Bounds on the charge gap of 1H-1,2,4-triazole in the Pariser–Parr–Pople model

The molecule is C₂H₃N₃, with the SMILES c1nc[nH]n1. Its five heavy atoms, numbered in that order, have one π orbital each, and the five bonds are 1–2–3–4–5 and 1–5. The Hamiltonian is H = −t Σ hᵢⱼ + Σ εᵢnᵢ + U Σ nᵢ↑nᵢ↓ + Σ Vᵢⱼ(nᵢ − zᵢ)(nⱼ − zⱼ), where hᵢⱼ = Σσ (c†ᵢσ cⱼσ + h.c.) hops along a bond. Here t = 2.4 eV and U = 11.13 eV. The site energy εᵢ is −2 eV on nitrogens 2 and 5, −10 eV on nitrogen 4, and 0 elsewhere. The core charge zᵢ is 2 on atom 4, and 1 elsewhere. The geometry is idealized as flat, with bonds of 1.4 Å and regular rings. The last sum has each pair of atoms once. At r Å apart, Vᵢⱼ is the Mataga–Nishimoto form U/(1 + Ur/14.4) rounded to 0.01 eV, which at the shortest distances gives 5.35 eV at 1.40 Å and 4.05 eV at 2.265 Å.

E(N) is the lowest energy of this finite lattice model with N π electrons and any spin. We bound Δ = E(7) + E(5) − 2E(6), the model's ionization energy less its electron affinity.

Bounds are rounded outwards (lower ones down, upper ones up). Differences and percentages come from the printed numbers.

The Hückel levels are −11.2265, −4.5776, −2.7014, 1.4900 and 3.0155 eV, so six free electrons close a shell below a gap of 4.1914 eV. Atom by atom, the frontier orbitals are (0.32, −0.38, −0.43, −0.10, 0.74) at −2.7014 eV and (0.43, 0.20, −0.71, 0.25, −0.46) at 1.4900 eV. The interaction alone is least for occupations such as 11111, 11202 and 11212, with 5, 6 and 7 electrons.

energy | N = 5 | N = 6 | N = 7 | second difference
free electrons | −34.3096 | −37.0110 | −35.5210 | 4.1914
least interaction energy | 0 | 4.91 | 15.61 | 5.79
best determinant found (upper bounds) | −22.681 | −21.555 | −11.366 | 9.063
numerical eigenvector (upper bounds) | −23.473 | −22.501 | −11.874 | 9.655

The numerical eigenvectors have spins 1/2, 0 and 1/2. To prove Δ > 0, lower bounds on E(5) and E(7) must add up to more than 2×(−22.501) = −45.002 eV. For each N we minimize ⟨H⟩ over moments for which ⟨A†B⟩ is a positive semidefinite matrix and ⟨A†(Σnᵢ − N)⟩ = 0, and verify the dual solution in interval arithmetic. For N = 5 and 7 every multiplet has a member with total Sᶻ = ½, so that is fixed too. Operators that lead to an impossible sector are set to annihilate the state. Rung 0 draws A and B from 1, cᵢσ, nᵢ, nᵢ↑nᵢ↓, cᵢ↑cᵢ↓ and the spins Sᵢ, and each later rung adds a family, all together with adjoints, spin-rotated images and i ↔ j.

rung | added | most moments | seconds | E(5) ≥ | E(6) ≥ | E(7) ≥ | Δ ≥ | Δ ≤
0 | – | 145 | 0.2 | −28.050 | −26.642 | −14.381 | 2.571 | 17.937
1 | nᵢ↓cᵢ↑ on the 5 atoms | 205 | 0.2 | −24.915 | −23.595 | −12.927 | 7.160 | 11.843
2 | c†c and cc on all 10 pairs (the D, Q and G conditions) | 595 | 3.3 | −23.611 | −22.556 | −11.877 | 9.514 | 9.765
3 | Sᶻᵢcⱼ↑ + S⁻ᵢcⱼ↓ on the 5 bonds | 725 | 5.0 | −23.598 | −22.556 | −11.877 | 9.527 | 9.765
4 | nᵢcⱼ↑ on the 5 bonds | 965 | 6.9 | −23.575 | −22.553 | −11.877 | 9.550 | 9.759
5 | c†ⱼ↓cᵢ↑cᵢ↓ on the 5 bonds | 1275 | 10 | −23.541 | −22.519 | −11.877 | 9.584 | 9.691
6 | Sᶻᵢcₖ↑ + S⁻ᵢcₖ↓ on the 5 pairs i, k two bonds apart | 1595 | 20 | −23.507 | −22.512 | −11.876 | 9.619 | 9.677

Rung 0 is the first to prove Δ > 0. By the last, six electrons are favoured over both 5 and 7 for every chemical potential between −22.501 + 23.507 = 1.006 and −11.876 + 22.501 = 10.625 eV. From rung 1 on, the interaction provably widens the free gap of 4.1914 eV. Rung 2 shows that the determinants' 9.063 eV is too low. The last brackets on the three energies are 0.034, 0.011 and 0.002 eV wide, which makes that on Δ 0.058 eV wide, or 0.60% of the trial states' |Δ|.

Rung 6 gives these bounds when it is told less about the sector.

rung 6 with | E(5) ≥ | E(6) ≥ | E(7) ≥ | Δ ≥ | Δ ≤
no condition on Sᶻ | −23.561 | −22.512 | −11.893 | 9.548 | 9.677
only ⟨Σnᵢ⟩ = N | −23.563 | −22.513 | −11.894 | 9.545 | 9.679

These are some of the last rung's uncertified moments, with the trial states' in brackets.

moment | N = 5 | N = 6 | N = 7
⟨n₁⟩ | 0.778 (0.776) | 0.937 (0.937) | 1.058 (1.058)
⟨n₂⟩ | 1.123 (1.132) | 1.241 (1.242) | 1.393 (1.393)
⟨n₃⟩ | 0.759 (0.750) | 0.986 (0.985) | 1.272 (1.272)
⟨n₄⟩ | 1.385 (1.395) | 1.563 (1.563) | 1.778 (1.778)
⟨n₅⟩ | 0.956 (0.947) | 1.273 (1.274) | 1.499 (1.499)
Σ⟨nᵢ↑nᵢ↓⟩ | 0.904 (0.923) | 1.558 (1.562) | 2.258 (2.258)